The best order of 5 unequal ions in a quartic well

5 classical particles move on the x axis: 3 of kind A (charge q = 1, trap energy 0.25x⁴) and 2 of kind B (charge q = 3, trap energy 0.75x⁴). A pair at distance r adds qq′/r. Find the order in the ground state, and enclose its energy E₀.

Bounds, including the cost of other orders, are rounded outwards (lower ones down, upper ones up), and the closest rival's energy down and its slack up. Percentages come from the printed bounds.

In a fixed order each pair energy is convex in x′ − x, so it lies above its tangent at trial positions, a constant force qq′/r². The particles then decouple. With G the net force on one from the others, minimizing qx⁴/4 − Gx gives E ≥ E_trial − Σ [qx⁴/4 − Gx + ¾(G⁴/q)^(1/3)] for that whole order. Take BAAAB at −1.39, −0.57, 0, 0.57, 1.39. For each later particle, a row gives the distance, the pair energy and the force on that particle.
B₁ | 0.82, 3.65854, 4.462 | 1.39, 2.15827, 1.553 | 1.96, 1.53061, 0.781 | 2.78, 3.23741, 1.165
A₂ | 0.57, 1.75439, 3.078 | 1.14, 0.87719, 0.769 | 1.96, 1.53061, 0.781
A₃ | 0.57, 1.75439, 3.078 | 1.39, 2.15827, 1.553
A₄ | 0.82, 3.65854, 4.462
particle | G | qx³ | slack
B₁ | −7.961 | −8.057 | 0.00026
A₂ | −0.166 | −0.185 | 0.00019
A₃ | 0 | 0 | 0
A₄ | 0.166 | 0.185 | 0.00019
B₅ | 7.961 | 8.057 | 0.00026
The rows' pair energies sum to 10.58483 + 4.16219 + 3.91266 + 3.65854, and the trap adds 5.65230. The minimum for BAAAB is therefore in [27.96961, 27.97052].

trial for BAAAB | lower | upper | gap/E₀
equal spacing 0.7 from −1.4, matched to the equilibrium | 17 | 29 | 43%
equilibrium rounded to 0.1 | 26.8 | 28.0 | 4.3%
equilibrium rounded to 0.01 | 27.96961 | 27.97052 | 0.0033%
equilibrium rounded to 0.001 | 27.970078 | 27.970136 | 0.00021%

The closest rival, ABAAB, taken at −1.752, −0.938, −0.065, 0.53, 1.37, has the unbalanced forces −0.0011, −0.0145, 0.0065, 0.0082, −0.0082, so it can't go below its energy less its slack, 27.9974 − 0.0014 = 27.996. Certifying all 6 orders (up to reflection) at their equilibria, in interval arithmetic, took under 0.01 s.
rank | order | spacings | E, at least
1 | BAAAB | 0.82, 0.57, 0.57, 0.82 | 27.970128
2 | ABAAB | 0.81, 0.87, 0.60, 0.84 | 27.9974
3 | ABABA | 0.82, 0.91, 0.91, 0.82 | 28.079
4 | AABAB | 0.54, 0.81, 0.92, 0.87 | 28.348
5 | AABBA | 0.55, 0.83, 1.29, 0.83 | 28.531
6 | AAABB | 0.53, 0.54, 0.87, 1.20 | 28.596
The first equilibrium's energy is at most 27.970129. So 27.970128 ≤ E₀ ≤ 27.970129, and the ground state is BAAAB. Any inequivalent order costs at least 0.027 more, about 0.097% of E₀.